The second S° level of four bosons on a centre of charge 10, by projecting the repulsion

Four identical spinless bosons of unit mass and charge −1 move around a fixed charge Z = 10. In the continuum and in atomic units, H = Σᵢ(pᵢ²/2 − 10/rᵢ) + Σᵢ<ⱼ 1/rᵢⱼ. The sector S° has L = 0 and odd parity, with multiplets at E₁ ≤ E₂ ≤ …. Enclose E₂.

Bounds and ranges are rounded outwards (lower ends down, upper ends up), with the blocks' levels rounded down. The shares kept and each step's gap come from the printed numbers.

Without repulsion the orbitals lie at −50/n², and S° begins with 1s2p3p4p and 1s2p3d4d at −71.181; 1s2p3p5p and 1s2p3d5d at −70.056. So E₂ ≥ −71.181. As Z → ∞ the second level becomes 93.3% 1s2p3d4d and 6.7% 1s2p3p4p. The hydrogenic Slater integrals of 1s2p3d4d, in units of Z, are F⁰ = 59/243, G¹ = 112/2187 for 1s2p; F⁰ = 1819/16384, G² = 81/65536 for 1s3d; F⁰ = 121973/1953125, G² = 32192/48828125 for 1s4d; F⁰ = 207677/1953125, F² = 14502/390625, G¹ = 0.03737, G³ = 0.02180 for 2p3d; F⁰ = 14233/236196, F² = 773/59049, G¹ = 19120/1594323, G³ = 3920/531441 for 2p4d; F⁰ = 0.05330, F² = 0.01800, F⁴ = 0.009452, G⁰ = 0.005230, G² = 0.007196, G⁴ = 0.005864 for 3d4d.

For a projector P on pair functions, Cauchy–Schwarz gives 1/r₁₂ ≥ P(P r₁₂ P)⁻¹P (Bazley). With a single function this replaces ⟨1/r₁₂⟩ by 1/⟨r₁₂⟩. At Z = 10 the six pairs of 1s2p3d4d S° are:
pair | number | ⟨1/r₁₂⟩ | ⟨r₁₂⟩ | share kept
1s2p P° | 1 | F⁰ + G¹/3 = 2.599 | 0.5108 | 75%
1s3d D | 1 | F⁰ + G²/5 = 1.113 | 1.061 | 85%
1s4d D | 1 | F⁰ + G²/5 = 0.6258 | 2.106 | 76%
2p3d D° | 1 | F⁰ − F²/5 − G¹/5 + 3G³/35 = 0.9330 | 1.215 | 88%
2p4d D° | 1 | F⁰ − F²/5 − G¹/5 + 3G³/35 = 0.5587 | 2.179 | 82%
3d4d Pᵉ | 1 | F⁰ + F²/7 − 4F⁴/21 − G⁰ − G²/7 + 4G⁴/21 = 0.4893 | 2.364 | 86%
Summed over pairs, that keeps 5.08 of a repulsion of 6.32. With 1s2p3p4p mixed in, the first-order repulsion is 0.63354Z = 6.34.

Let P cover all pairs from 1s, 2p–4p, 3d–4d, so that a boson outside this set feels no repulsion. Lower all omitted orbitals of each l to the first of them, written for instance ≥4f (Fox). This comparison Hamiltonian splits into blocks. The inner block, with all four in the set, has 26 states, starting at −66.169 and −65.842. The others have infinitely degenerate levels. Here are the lowest few, one for each symmetry of the core, which is named by its largest component:
1s2p P° + ≥4f, ≥4f: −60.425 − 50/16 − 50/16 ≥ −66.675
1s2p3p Pᵉ + ≥5p: −64.360 − 50/25 ≥ −66.360
1s2p3d D° + ≥5d: −64.180 − 50/25 ≥ −66.180
1s3d4d Fᵉ + ≥4f: −56.768 − 50/16 ≥ −59.893
The first undercuts −65.842, so E₂ ≥ −66.675.

Next we add hydrogenic shells or compact orbitals r^(l+j) exp(−8r), j = 0, 1, …, whose one-boson levels are also replaced by lower bounds. Compact (1,1) means one s and one p in all. At each step E₂ lies above the lesser of the two block columns, and below full CI in the same orbitals, all verified in interval arithmetic. Gaps are relative to 5.792, the best CI energy's rise above −71.181, and times leave out the integrals and the other moves.
step | added | states | inner block's second level | lowest other block | CI | gap | seconds | other moves tried, and their gaps
1 | 1s, 2p–4p, 3d–4d | 26 | −65.842 | P° + ≥4f, ≥4f at −66.675 | −64.972 | 29% | 0.08 | –
2 | 5p, 5d, 4f | 194 | −65.851 | Pᵉ + ≥6p at −65.722 | −65.300 | 9.5% | 0.1 | compact (1,1): 25%
3 | compact (1,1) | 330 | −65.661 | Pᵉ + ≥6p at −65.458 | −65.343 | 5.5% | 0.2 | 6p, 6d: 9.1%
4 | compact (2,2,1) | 822 | −65.534 | Pᵉ + ≥6p at −65.323 | −65.365 | 2.9% | 0.3 | 6p, 6d: 5.2%
5 | compact (3,3,2,1) | 2293 | −65.477 | Pᵉ + ≥6p at −65.287 | −65.376 | 1.7% | 0.3 | 6p, 6d: 2.7%; 5f: 2.7%
6 | compact (5,4,3,2) | 5472 | −65.450 | Pᵉ + ≥6p at −65.268 | −65.382 | 1.2% | 0.6 | 6p, 6d: 1.6%; 5f: 1.6%
7 | compact (7,6,5,4,3) | 29435 | −65.422 | Pᵉ + ≥6p at −65.251 | −65.388 | 0.59% | 4.8 | 6p, 6d: 1.1%; 5f: 1.0%
8 | 5f | 34972 | −65.421 | Pᵉ + ≥6p at −65.251 | −65.389 | 0.55% | 4.3 | 6p, 6d: 0.59%
Step 2 moves the limiting block's ≥4f to ≥5f for two bosons, worth 50(1/16 − 1/25 + 1/16 − 1/25) = 2.25, and the bound, now set by the inner block, gains 0.824. Thus −65.421 ≤ E₂ ≤ −65.389, from step 8.

These diagnostics are uncertified, and use unrounded values. The last CI state's repulsion of 5.24 comes mainly from the pair symmetries below. The fourth column is the share that the projection misses in each step's own CI state. The last is how far the second inner level, whichever state that then is, falls if this symmetry's repulsion is dropped.
symmetry | pairs | repulsion | missed at steps 1–8 | fall
P° | 1.13 | 2.35 | 18%, 16%, 5.8%, 3.0%, 2.1%, 1.6%, 1.0%, 1.0% | 3.25
D | 1.86 | 1.30 | 14%, 5.2%, 5.1%, 1.1%, 0.26%, 0.16%, 0.057%, 0.056% | 0.696
D° | 1.86 | 1.13 | 9.7%, 3.1%, 3.0%, 2.0%, 0.83%, 0.40%, 0.078%, 0.069% | 0.494
Pᵉ | 1.13 | 0.460 | 11%, 4.2%, 4.2%, 4.0%, 3.3%, 2.3%, 0.96%, 0.57% | 0.776
In all 0.028 is missed, 85% of it in P° pairs, against a last gap of 0.032. Traces aside, the CI state (in brackets, the inner block's) has 1.000 (1.000) s, 1.134 (1.127) p and 1.864 (1.872) d bosons, and in unscreened orbitals it includes 69% (70%) 1s2p3d4d, 20% (19%) 1s2p3d5d, 4.4% (4.2%) 1s2p3p4p and 2.0% (1.9%) 1s2p4d5d.

Only a core of unnatural parity couples with a free boson to S°. The S° continuum starts at the lowest Pᵉ level of three bosons, which a separate calculation puts in [−63.831, −63.830]. So E₂ is bound by 1.558 to 1.591. Step 8's other eigenvalues put E₁ in [−65.627, −65.590]. With the inner block's next level in place of its second, the lower bound on E₃ first clears −65.389 at step 4, with −65.323, and reaches −65.251 at step 7, which proves E₃ − E₂ ≥ 0.138.

Beyond first order, Δ = E₂ + (205/288)Z² − 0.63354Z lies in [−0.576, −0.543]. Projection and CI at other charges give:
Z = 6 (1s, 2p–8p, 3d–7d, 4f–5f, 5g + 25 compact): E₂ in [−22.381, −22.368], Δ in [−0.558, −0.544]
Z = 18 (1s, 2p–6p, 3d–6d, 4f + 25 compact): E₂ in [−219.835, −219.764], Δ in [−0.614, −0.542]